Bounds on the magnetization curve of the spin-3/2 Heisenberg antiferromagnet on the tetragonal lattice, J = (1, 2/3)

Spins 3/2 sit on the infinite tetragonal lattice (square layers in a simple stack). Its 3D cell has one site (A), and A(1,0,0) is A shifted by (1,0,0) cells. Each cell's three bonds form two symmetry classes:
class 1, J₁ = 1: A–A(1,0,0), A–A(0,1,0) (in a layer, making sheets)
class 2, J₂ = 2/3: A–A(0,0,1) (between layers, making chains)
H = Σ J Sᵢ·Sⱼ − h Σ Sᶻᵢ counts each bond once, with ħ = 1. Bound the ground-state energy per site e at every h ≥ 0, and the field h* at which all spins become polarized.

Decimal bounds and ranges are rounded outwards (lower ends down, upper ends up). Gaps come from the rounded bounds.

Let c₁, c₂ be the mean of ⟨S·S⟩ over each class, and m that of ⟨Sᶻ⟩. Then e = 2c₁ + (2/3)c₂ − hm. A piece with total spin T has Tᶻ ≤ T, so any rising line under its levels, plotted against T, is an operator inequality in Tᶻ. Averaged over the piece's symmetry copies, it holds for these means in any state. S₁, S₂, … are a piece's spins as listed, and a sum of spins shares its letter with its quantum number.

The bond A–A(1,0,0) has levels −15/4, −11/4, −3/4, 9/4 at T = 0, 1, 2, 3, so c₁ ≥ max[−15/4, 2m − 15/4, 4m − 19/4, 6m − 27/4].
The bond A–A(0,0,1) likewise gives c₂ ≥ max[−15/4, 2m − 15/4, 4m − 19/4, 6m − 27/4].
(a) On the square {A, A(1,1,0), A(1,0,0), A(0,1,0)} (opposite corners first), K = S₁+S₂, L = S₃+S₄ and T = K+L give K·L = (1/2)T(T+1) − (1/2)L(L+1) − (1/2)K(K+1). Its lowest level for each T is −12, −11, −9, −6, −2, 3, 9 at T = 0, 1, 2, 3, 4, 5, 6, and Tᶻ averages to 4m. So
  4c₁ ≥ max[−12, 4m − 12, 8m − 13, 12m − 15, 16m − 18, 20m − 22, 24m − 27].
(b) On the six-arm star {A, A(1,0,0), A(−1,0,0), A(0,1,0), A(0,−1,0), A(0,0,1), A(0,0,−1)}, K = S₂+…+S₇ and T = S₁+K give S₁·K = (1/2)T(T+1) − (1/2)K(K+1) − 15/8. Its lowest level for each T is −9/2, −6, −15/2, −9, −21/2, −12, −27/2, −15, −13/2, 3, 27/2 at T = 1/2, 3/2, 5/2, 7/2, 9/2, 11/2, 13/2, 15/2, 17/2, 19/2, 21/2, and Tᶻ averages to 7m. So
  4c₁ + 2c₂ ≥ max[−15, (119/2)m − 315/4, (133/2)m − 349/4, (147/2)m − 387/4].
(c) The square {A, A(1,0,1), A(1,0,0), A(0,0,1)} (opposite corners first) has the levels of (a), and Tᶻ averages to 4m. So
  2c₁ + 2c₂ ≥ max[−12, 4m − 12, 8m − 13, 12m − 15, 16m − 18, 20m − 22, 24m − 27].

Minimizing e under these, with c₁ ≤ 9/4, c₂ ≤ 9/4 and |m| ≤ 3/2, gives a broken line:
h | optimal c₁, c₂ | optimal m | e ≥
0 to 2/3 | −3, −3/2 | 0 | −7
2/3 to 4/3 | −11/4, −2 | 1/4 | −41/6 − (1/4)h
4/3 to 16/3 | −5/2, −5/2 | 3/8 | −20/3 − (3/8)h
16/3 to 8 | −9/4, −9/4 | 1/2 | −6 − (1/2)h
8 to 32/3 | −3/2, −3/2 | 3/4 | −4 − (3/4)h
32/3 to 40/3 | −1/2, −1/2 | 1 | −4/3 − h
40/3 to 16 | 3/4, 3/4 | 5/4 | 2 − (5/4)h
above 16 | 9/4, 9/4 | 3/2 | 6 − (3/2)h
As e is concave in h, and its slope is at least −3/2, only the corners need proof, each by a positive combination of the inequalities. For example:
  h = 0: e = (2/3)c₁ + (2/3)(2c₁ + c₂) ≥ −2 − 5 = −7
  h = 8: e = (4/3)(c₁ − 3m) + (2/3)(c₁ + c₂ − 6m) ≥ −5 − 5 = −10
  h = 16: e = 2(c₁ − 6m) + (2/3)(c₂ − 6m) ≥ −27/2 − 9/2 = −18

Trial states give upper bounds. In the cone state the spins have an azimuth advancing by 180°, 180° and 180° per cell along the axes, and one polar angle θ. So e ≤ −6 sin²θ + 6 cos²θ − (3/2)h cos θ, which is least at cos θ = (1/16)h, up to 1.
State 1 has all spins up: c₁ = 9/4, c₂ = 9/4 and m = 3/2, so e ≤ 6 − (3/2)h.

The pieces are added one at a time below. Gaps are relative to 6.000, the size of the trial energy at h = 0. The last column is what the inequalities allow once e is at most the trial energy, before that is rounded.
h | e ≥ from bonds | with (a) | with (b) | with (c) | e ≤ | gap | m over its saturated value
0 | −10.000 | −8.500 | −7.000 | −7.000 | −6.000 (cone) | 17% | ≤ 0.34
2.5 | −10.000 | −8.500 | −7.702 | −7.605 | −6.292 (cone) | 22% | ≤ 0.45
5 | −10.000 | −8.917 | −8.848 | −8.542 | −7.171 (cone) | 23% | 0.02 to 0.57
7.5 | −11.084 | −10.084 | −10.084 | −9.750 | −8.636 (cone) | 19% | 0.15 to 0.69
10 | −12.334 | −11.667 | −11.667 | −11.500 | −10.687 (cone) | 14% | 0.28 to 0.80
12.5 | −14.500 | −14.000 | −14.000 | −13.834 | −13.324 (cone) | 8.5% | 0.49 to 0.90
15 | −17.000 | −16.750 | −16.750 | −16.750 | −16.546 (cone) | 3.4% | 0.75 to 0.97

Above h = 16 the lower bound equals the polarized state's energy, so h* ≤ 16. The cone is lower than that state up to h = 16. So h* = 16 exactly.